Barta bounds for the 2pπ level of ClLi¹⁹⁺ at R = 0.8

An electron in ℝ³ has H = −½Δ − 17/r_A − 3/r_B in atomic units, with A and B fixed 0.8 apart. With ξ = (r_A+r_B)/0.8 and η = (r_B−r_A)/0.8, 2pπ is ρe^(iφ)f(ξ)g(η), in cylindrical ρ and φ, where f has no node and g has no node. We enclose its energy E without any integral.

Bounds are rounded outwards (lower ones down, upper ones up). Gaps come from the printed bounds.

The atomic ψ = ρe^(iφ)exp(−(17/2)r_A) has Hψ/ψ = −289/8 − 3/r_B, which has no floor. With both cusps, ρe^(iφ)exp(−(17/2)r_A − (3/2)r_B) has Hψ/ψ = −149/4 − (51/4)cos θ, where AB subtends θ at the electron, so −50 ≤ E ≤ −49/2.

For E = −(25/8)p², 2r_Ar_B(H−E) acts on fg as the sum of
X = −(ξ²−1)∂² − 4ξ∂ + p²(ξ²−1) − 16ξ and Y = −(1−η²)∂² + 4η∂ + p²(1−η²) − 11.2η.
X's lowest eigenvalue α and Y's lowest β grow with p and cancel at 2pπ, so α + β ≥ 0 at some p proves E ≥ −(25/8)p². By Barta's inequality they lie within the ranges of Xf/f and Yg/g for positive trial functions.

From below, take p = 3.6, t = (ξ−1)/(ξ+1) in [0,1), and f = (ξ+1)^(0.23) e^(−3.6ξ)h(t). Then Xf/f has the term (7.2×2.23 − 16)ξ ≥ 0.056, and the rest is −2.116 − 0.2829t − [t(1−t)²h″ + (2 − 15.94t − 0.46t²)h′]/h. Put h = exp(∫v dt) with v = 0.02. That makes the rest
−2.156 + 0.0355t + 0.01t² − 0.0004t³,
which runs from −2.1560 at t = 0 to −2.1109 at 1. Adding the ξ term's 0.056, α ≥ −2.100.
Put g = exp(∫v dη) with v = 2.86 + 0.59η. Then Yg/g = 12.96 − 11.2η − 12.96η² − (1−η²)(8.7696 + 3.3748η + 0.3481η²) + 4η(2.86 + 0.59η)
= 4.1904 − 3.1348η − 2.1785η² + 3.3748η³ + 0.3481η⁴,
whose turning and end values are 2.1200 at η = −1, 4.8895 at −0.39, 2.1472 at 0.76 and 2.6000 at 1. So β ≥ 2.120, α + β ≥ 0.02, and E ≥ −(25/8)(3.6)² ≥ −40.50. Here and below, coefficients are shown rounded, but each step and value uses the exact ones.

From above, take p = 3.56, and f = (ξ+1)^(0.24) e^(−3.56ξ)h(t). Then Xf/f has the term (7.12×2.24 − 16)ξ ≤ −0.0512, and the rest is −2.1888 − 0.2976t − [t(1−t)²h″ + (2 − 15.76t − 0.48t²)h′]/h. Put h = exp(∫v dt) with v = 0.02. That makes the rest
−2.2288 + 0.0172t + 0.0104t² − 0.0004t³,
which runs from −2.2288 at t = 0 to −2.2016 at 1. Adding the ξ term's −0.0512, α ≤ −2.252.
Put g = exp(∫v dη) with v = 3.26 + 0.1η. Then Yg/g = 12.6736 − 11.2η − 12.6736η² − (1−η²)(10.7276 + 0.652η + 0.01η²) + 4η(3.26 + 0.1η)
= 1.946 + 1.188η − 1.556η² + 0.652η³ + 0.01η⁴,
whose turning and end values are −1.4400 at η = −1, 2.2416 at 0.66, 2.2367 at 0.90 and 2.2400 at 1. So β ≤ 2.242, α + β ≤ −0.01, and E ≤ −(25/8)(3.56)² ≤ −39.60.

At p = 3.6, α's floor −2.100 becomes −2.35 without the coefficient 0.02. At p = 3.6, β's floor 2.120 becomes −8.84 without the coefficient 2.86 and −0.24 without the coefficient 0.59. Without (ξ+1)^(0.23), Xf/f would fall like −1.6ξ and give no bound.

Tuning p and the polynomials in the two exponents, of the listed degrees in t and η, gives these bounds on E. It starts from a fit to the finite-difference results below. The slack is how far the floors lie under α and β at the true p.
degrees | lower | upper | gap/(−E) | slack under α, β | time
0, 0 | −130 | −13 | 294% | 0.3, 13 | 4 ms
0, 1 | −50.1 | −39.5 | 27% | 0.3, 2 | 30 ms
1, 2 | −40.32 | −39.73 | 1.5% | 5×10⁻⁵, 0.2 | 70 ms
1, 3 | −39.856 | −39.763 | 0.23% | 5×10⁻⁵, 0.03 | 70 ms
2, 4 | −39.781 | −39.769 | 0.030% | <10⁻⁶, 0.004 | 0.1 s
3, 6 | −39.77098 | −39.77058 | 0.0010% | <10⁻⁶, 0.0001 | 0.1 s
4, 8 | −39.7707204 | −39.7707119 | 2.1×10⁻⁵% | <10⁻⁶, 1×10⁻⁶ | 0.2 s

Finite differences, uncertified, give E ≈ −39.7707 and α = −β ≈ −2.253. At degree 2, the best Yg/g touches its floor at −1.00 (weight 0.06) and 0.76 (weight 0.94), the weights being the Lagrange multipliers of the search for the highest floor. As a distribution these have ⟨η⟩ = 0.65 and ⟨η²⟩ = 0.60, against the true 0.72 and 0.56.